Γ₈⊗(e + t₂) Jahn–Teller model with anharmonicity: fourth level of a sector

An electronic quartet is coupled to five degenerate vibrations aᵢ through Hermitian 4×4 matrices with ΓᵢΓₖ + ΓₖΓᵢ = 2δᵢₖ. Their number of quanta, N = Σaᵢ†aᵢ, has no cut-off, and in units of one quantum
H = N + 0.2N(N − 1) + 0.2ΣᵢΓᵢ(aᵢ + aᵢ†).
Enclose the fourth-lowest eigenvalue E among the states that H connects to a state with no quanta.

Bounds are rounded outwards (lower ones down, upper ones up). Gaps and percentage errors come from the printed numbers.

With A = ΣΓᵢaᵢ, anticommutation gives AA† + A†A = 2N + 5. So repeated A† generates a chain from N = 0, along which A†A takes the values 0, 5, 2, 7, 4, …. In this chain d(n) = ⟨n|H|n⟩ and β(n) = ⟨n−1|H|n⟩², counting sites from 0.
d(2j) = 2j + 0.2(2j)(2j−1) = 0.8j² + 1.6j, β(2j) = 0.04(2j).
d(2j+1) = (2j+1) + 0.2(2j+1)(2j) = 0.8j² + 2.4j + 1, β(2j+1) = 0.04(2j+5).
Thus d = 0, 1, 2.4, 4.2, 6.4, 9, 12, 15.4, … and β = 0, 0.2, 0.08, 0.28, 0.16, 0.36, 0.24, 0.44, ….

For any weight q > 0, a link can lower the energy by at most qψ(n)² + (β/q)ψ(n−1)², by a completed square. So H ≥ diag R, with R(n) = d(n) − q(n) − β(n+1)/q(n+1) and q(0) = 0. For the tail, q(2j) = 0.5(2j) and q(2j+1) = 0.5(2j+5) give
R(2j) = 0.8j² + 1.6j − 0.5(2j) − 0.08 = 0.8j² + 0.6j − 0.08,
R(2j+1) = 0.8j² + 2.4j + 1 − 0.5(2j+5) − 0.08 = 0.8j² + 1.4j − 1.58.
Beyond site 6, R(n) ≥ R(7) = 9.82 ≥ x = 4.272, so there the pivots of H − x, eliminated inwards by p(n) = d(n) − x − β(n+1)/p(n+1), are at least q(n). From q(7) = 5.5, rounding down:
p(6): 7.728 − 0.44/5.5 → 7.648
p(5): 4.728 − 0.24/7.648 → 4.696
p(4): 2.128 − 0.36/4.696 → 2.051
p(3): −0.072 − 0.16/2.051 → −0.151
p(2): −1.872 + 0.28/0.151 → −0.018
p(1): −3.272 + 0.08/0.018 → 1.172
p(0): −4.272 − 0.2/1.172 → −4.443
With three negative pivots, Sylvester's law of inertia allows at most three levels below x, so E ≥ 4.272.

Cutting the chain after site 6 can only raise each level (Ritz). At x = 4.274, rounding up:
p(6): 7.726 → 7.726
p(5): 4.726 − 0.24/7.726 → 4.695
p(4): 2.126 − 0.36/4.695 → 2.05
p(3): −0.074 − 0.16/2.05 → −0.152
p(2): −1.874 + 0.28/0.152 → −0.031
p(1): −3.274 + 0.08/0.031 → −0.693
p(0): −4.274 + 0.2/0.693 → −3.985
Four are negative, so E < 4.274.

Likewise, with more digits and enough sites to converge, for levels 1 to 5:
level | uncoupled | lower | upper
1 | 0 | −0.1750 | −0.1749
2 | 1 | 1.1128 | 1.1129
3 | 2.4 | 2.3135 | 2.3136
4 | 4.2 | 4.2734 | 4.2735
5 | 6.4 | 6.3398 | 6.3399
Levels 2 and 3 stay at least 1.20 apart.

Levels 3 to 5 have the mean spacing D ≈ 2.01. Each row is a separate certificate, whose pivots keep more digits than the worked ones.
last site kept | lower (pivots) | upper (chain cut there) | gap/D | time
3 | 4.271 | 4.346 | 0.037 | 3 ms
4 | 4.2732 | 4.2760 | 0.0014 | 3 ms
5 | 4.273385 | 4.273430 | 2.2e-5 | 4 ms
6 | 4.27341238 | 4.27341257 | 9.5e-8 | 4 ms
7 | 4.2734124731 | 4.2734124738 | 3.5e-10 | 4 ms

The uncertified eigenvector's largest weights are 89.2% on site 3, 7.3% on site 2 and 3.4% on site 4, with ⟨N⟩ ≈ 2.96. Second-order perturbation theory about site 3 gives 4.2 + 0.28/1.8 − 0.16/2.2 ≈ 4.2828, which is too high by 0.47% of D.